A waveguide of width 5 with three bulges

x | 0 | 2 | 4 | 8 | 11 | 13 | 15 | 17 | 19 | 21 | 24 | 28
ceiling | 5 | 5 | 8 | 10 | 7 | 8 | 7 | 9 | 7 | 7 | 6 | 4
floor | 0 | −1 | −1 | 0 | 0 | −1 | −2 | −1 | −2 | −3 | −2 | −1

Two hard walls run straight between these heights, and level beyond them. Bound the eigenvalues λₙ of −∇² below the continuum.

Bounds are rounded outwards (lower ones down, upper ones up), and all levels with the potential V are rounded down. Gaps and percentages come from the printed numbers.

The continuum's edge is π²/25 = 0.3947842. A cross-section of width w costs at least V = π²/w², so the lowest level of −f″ + Vf is a lower bound. Trial states f(x) times the local transverse ground state instead see W = V + (π²(a² + ab + b²)/3 + (a − b)²/4)/w², where a and b are the floor's and ceiling's slopes. So every level of −f″ + Wf is an upper bound (Born–Huang).

x | w | a, b | Ww²
0 to 2 | 5 to 6 | −1/2, 0 | 13π²/12 + 1/16 = 10.75
2 to 4 | 6 to 9 | 0, 3/2 | 7π²/4 + 9/16 = 17.83
4 to 8 | 9 to 10 | 1/4, 1/2 | 55π²/48 + 1/64 = 11.32
8 to 11 | 10 to 7 | 0, −1 | 4π²/3 + 1/4 = 13.41
11 to 13 | 7 to 9 | −1/2, 1/2 | 13π²/12 + 1/4 = 10.94
13 to 15 | 9 | −1/2, −1/2 | 5π²/4 = 12.34
15 to 17 | 9 to 10 | 1/2, 1 | 19π²/12 + 1/16 = 15.69
17 to 19 | 10 to 9 | −1/2, −1 | 19π²/12 + 1/16 = 15.69
19 to 21 | 9 to 10 | −1/2, 0 | 13π²/12 + 1/16 = 10.75
21 to 24 | 10 to 8 | 1/3, −1/3 | 28π²/27 + 1/9 = 10.35
24 to 28 | 8 to 5 | 1/4, −1/2 | 17π²/16 + 9/64 = 10.63

At the energy edge − κ², the solution that decays on the left starts with f′/f = κ. By Sturm, a level lies lower exactly if f has a node or ends with f′/f < −κ. In unit steps, integrate with each step's least V at κ = 0.52, and with its largest W at κ = 0.46. The integration carries unrounded values.

to x | w there | least V | f′/f | largest W | f′/f
1 | 11/2 | 0.326 | 0.477 | 0.430 | 0.483
2 | 6 | 0.274 | 0.426 | 0.356 | 0.443
3 | 15/2 | 0.175 | 0.336 | 0.495 | 0.518
4 | 9 | 0.122 | 0.249 | 0.317 | 0.432
5 | 37/4 | 0.115 | 0.192 | 0.140 | 0.270
6 | 19/2 | 0.109 | 0.148 | 0.132 | 0.171
7 | 39/4 | 0.104 | 0.111 | 0.125 | 0.096
8 | 10 | 0.099 | 0.077 | 0.119 | 0.027
9 | 9 | 0.099 | 0.047 | 0.166 | 0.009
10 | 8 | 0.122 | 0.043 | 0.210 | 0.035
11 | 7 | 0.154 | 0.069 | 0.274 | 0.119
12 | 8 | 0.154 | 0.092 | 0.223 | 0.142
13 | 9 | 0.122 | 0.082 | 0.171 | 0.113
14 | 9 | 0.122 | 0.074 | 0.152 | 0.074
15 | 9 | 0.122 | 0.066 | 0.152 | 0.040
16 | 19/2 | 0.109 | 0.048 | 0.194 | 0.048
17 | 10 | 0.099 | 0.021 | 0.174 | 0.037
18 | 19/2 | 0.099 | −0.005 | 0.174 | 0.027
19 | 9 | 0.109 | −0.020 | 0.194 | 0.036
20 | 19/2 | 0.109 | −0.036 | 0.133 | −0.015
21 | 10 | 0.099 | −0.064 | 0.119 | −0.081
22 | 28/3 | 0.099 | −0.096 | 0.119 | −0.160
23 | 26/3 | 0.113 | −0.119 | 0.138 | −0.247
24 | 8 | 0.131 | −0.127 | 0.162 | −0.357
25 | 29/4 | 0.154 | −0.111 | 0.202 | −0.524
26 | 13/2 | 0.188 | −0.055 | 0.252 | −0.936
27 | 23/4 | 0.234 | 0.053 | 0.321 | −7.7
28 | 5 | 0.299 | 0.207 | 0.425 | node

The first ends above −0.52 with no node, so no level is below 0.1243. The second has a node, so λ₁ ≤ 0.1832. These and finer steps give these levels, where with V only the first is a bound:

step | levels with V | with W
1 | 0.1278, 0.1627, 0.2286, 0.3078, 0.3814 | 0.1808, 0.2169, 0.2839, 0.3829
1/4 | 0.1336, 0.1696, 0.2364, 0.3200, 0.38935 | 0.1725, 0.2056, 0.2735, 0.3681
1/32 | 0.1354, 0.1718, 0.2389, 0.3238, 0.39141 | 0.1702, 0.2026, 0.2707, 0.3637

Cutting off a lead 1.5 widths down with a Robin wall of coefficient κ leaves a tail that costs at least its threshold minus κ². So λₙ is at least the smaller of that and the cut region's n-th level, which finite elements bound by Lehmann–Goerisch. The same functions, with tails that decay at the rate κ, give upper bounds. Binding is the edge minus the upper bound.

n | κ | lower | upper | binding/edge | gap/binding
1 | 0.4958 | 0.148833 | 0.148835 | 62.3% | 0.00081%
2 | 0.4532 | 0.189328 | 0.189330 | 52.0% | 0.00097%
3 | 0.3773 | 0.252392 | 0.252393 | 36.1% | 0.00070%
4 | 0.2321 | 0.340889 | 0.340893 | 13.7% | 0.0074%
5 | 0.0356 | 0.3935117 | 0.3935157 | 0.32% | 0.32%

Neumann cuts at x = 0 and 28 leave level 6 at or above 0.4831, so exactly five levels lie below the edge. Of the binding energies of the first five, in steps of 1/32, V gives 105%, 109%, 109%, 132% and 266%, and W gives 91%, 94%, 87%, 58% and nothing.